Sturmian bounds for H₇⁶⁺ as a piece of the simple cubic lattice

Nuclei 1–7, each of charge 1, are fixed at (0,0,0), (0,0,1), (0,1,0), (0,1,1), (1,0,0), (1,0,1) and (1,1,1), in units of 1.5. An electron in ℝ³, at distances r₁, …, r₇ from them, has H = −½Δ − 1/r₁ − … − 1/r₇ in atomic units. We enclose its ground energy E.

Bounds are rounded outwards (lower ones down, upper ones up), and the ratios Mv/v up for E's lower bound and down for its upper one. Gaps and percentages of −E come from the printed bounds.

The point group C₃v makes the sites within {1,4,6} and {3,5,7} equivalent. The table gives the distances Rᵢⱼ, the potential of the other charges Zⱼ, and ⟨H⟩ (rounded up) in each nucleus's own 1s orbital. Distances, overlaps and matrices are shown rounded, but used unrounded.
site | to 1 | to 2 | to 3 | to 4 | to 5 | to 6 | to 7 | Σ Zⱼ/Rᵢⱼ | 1s energy
1 | 0 | 1.5 | 1.5 | 2.12 | 1.5 | 2.12 | 2.60 | 3.33 | −3.52
2 | 1.5 | 0 | 2.12 | 1.5 | 2.12 | 1.5 | 2.12 | 3.41 | −3.60
3 | 1.5 | 2.12 | 0 | 1.5 | 2.12 | 2.60 | 2.12 | 3.13 | −3.39
Site 2 gives E ≤ −3.60, and merging all 7 units of charge gives E ≥ −24.5.

In the inner product of −½Δ + k²/2, k/rᵢ = Σₙ Pᵢₙ/n, where Pᵢₙ projects on the n² Sturmians of shell n about site i (hydrogen orbitals, all with exponent k). So H ≥ −k²/2 exactly when K = Σ ZᵢPᵢₙ/n is at most k (Birman–Schwinger). Past shell N, replacing 1/n by 1/(N+1) raises K and gives a lower bound on E, while replacing it by 0 gives an upper bound. As Σₙ Pᵢₙ = 1, either leaves a finite matrix.

For N = 1, K ≤ 3.5 + ½Σ ZᵢPᵢ₁, and that sum's nonzero eigenvalues are those of Mᵢⱼ = S(Rᵢⱼ)Zⱼ, with the overlap S(R) = (1+kR)e^(−kR). For a positive v, the top one lies between the least and greatest (Mv)ᵢ/vᵢ (Collatz–Wielandt). At k = 4.1, S(1.5) = 0.015, S(2.12) = 0.0016 and the rest are under 0.0005. Here are M, with its columns summed over equivalent sites, and a v:
M | 1,4,6 | 2 | 3,5,7 | v | Mv/v
1 | 1.003 | 0.015 | 0.031 | 1 | 1.050
2 | 0.046 | 1 | 0.005 | 1 | 1.051
3 | 0.031 | 0.002 | 1.003 | 1 | 1.036
So K ≤ 3.5 + 1.051/2 ≤ 4.1, and E ≥ −8.405.
For the upper bound, K ≥ Σ ZᵢPᵢ₁. At k = 1.85, S(1.5) = 0.235, S(2.12) = 0.097 and S(2.60) = 0.047. Here are M, with its columns summed over equivalent sites, and a v:
M | 1,4,6 | 2 | 3,5,7 | v | Mv/v
1 | 1.195 | 0.235 | 0.518 | 6 | 1.861
2 | 0.706 | 1 | 0.292 | 6 | 1.949
3 | 0.518 | 0.097 | 1.195 | 5 | 1.933
So K reaches 1.861 ≥ 1.85, and E ≤ −1.71125.

More shells, with k tuned, give these bounds in interval arithmetic. Only functions invariant under C₃v are needed, as the ground state is positive.
N | functions | tail 7/(N+1) | lower | upper | gap/(−E) | time
1 | 3 | 7/2 | −8.10 | −1.75 | 144% | 20 ms
2 | 11 | 7/3 | −5.06 | −2.89 | 49% | 10 ms
3 | 26 | 7/4 | −4.52 | −3.85 | 15% | 20 ms
4 | 51 | 7/5 | −4.45 | −4.30 | 3.4% | 20 ms
6 | 139 | 1 | −4.423 | −4.395 | 0.63% | 50 ms
8 | 294 | 7/9 | −4.417 | −4.404 | 0.29% | 0.1 s
12 | 878 | 7/13 | −4.4139 | −4.4103 | 0.082% | 1.0 s
16 | 1953 | 7/17 | −4.4132 | −4.4116 | 0.036% | 6.7 s
From N = 8 to 16 the gap falls like N^−3.0. The upper bound passes site 2's −3.60 by N = 3. An uncertified Ritz calculation in 337 Gaussians gives −4.4126.

A cut only misprices the weight beyond it. Here, uncertified, are the N = 16 trial state's weights ⟨Pᵢₙ⟩ in percent, the Gaussians' ⟨1/rᵢ⟩ = −∂E/∂Zᵢ, and the same derivative of the N = 2 lower bound.
site | n=1 | 2 | 3 | 4 | 5 | n>5 | ⟨1/rᵢ⟩ | at N=2
1 | 12.7 | 28.1 | 34.5 | 18.8 | 3.7 | 2.2 | 0.777 | 1.17
2 | 17.3 | 33.9 | 33.9 | 12.3 | 1.0 | 1.6 | 0.867 | 1.24
3 | 7.9 | 22.1 | 35.4 | 25.6 | 6.2 | 2.8 | 0.685 | 1.05
So ⟨−½Δ⟩ ≈ −4.413 + 3×0.777 + 0.867 + 3×0.685 ≈ 0.84. Cutting only some sites from 12 shells to 2 drops the lower bound from −4.414 to −4.654 for {3,5,7} (5.4% of −E), −4.578 for {1,4,6} (3.7%) and −4.445 for {2} (0.70%).

Taking one nucleus away, with the others fixed, releases its repulsion less the rise in E:
removed | N | new E | repulsion lost | net energy released
1 | 12 | [−3.7501, −3.7466] | [3.3277, 3.3278] | [2.6611, 2.6663]
2 | 16 | [−3.6719, −3.6702] | [3.4142, 3.4143] | [2.6712, 2.6746]
3 | 12 | [−3.8087, −3.8053] | [3.1324, 3.1325] | [2.5245, 2.5296]
Losing nucleus 2 provably releases most among these.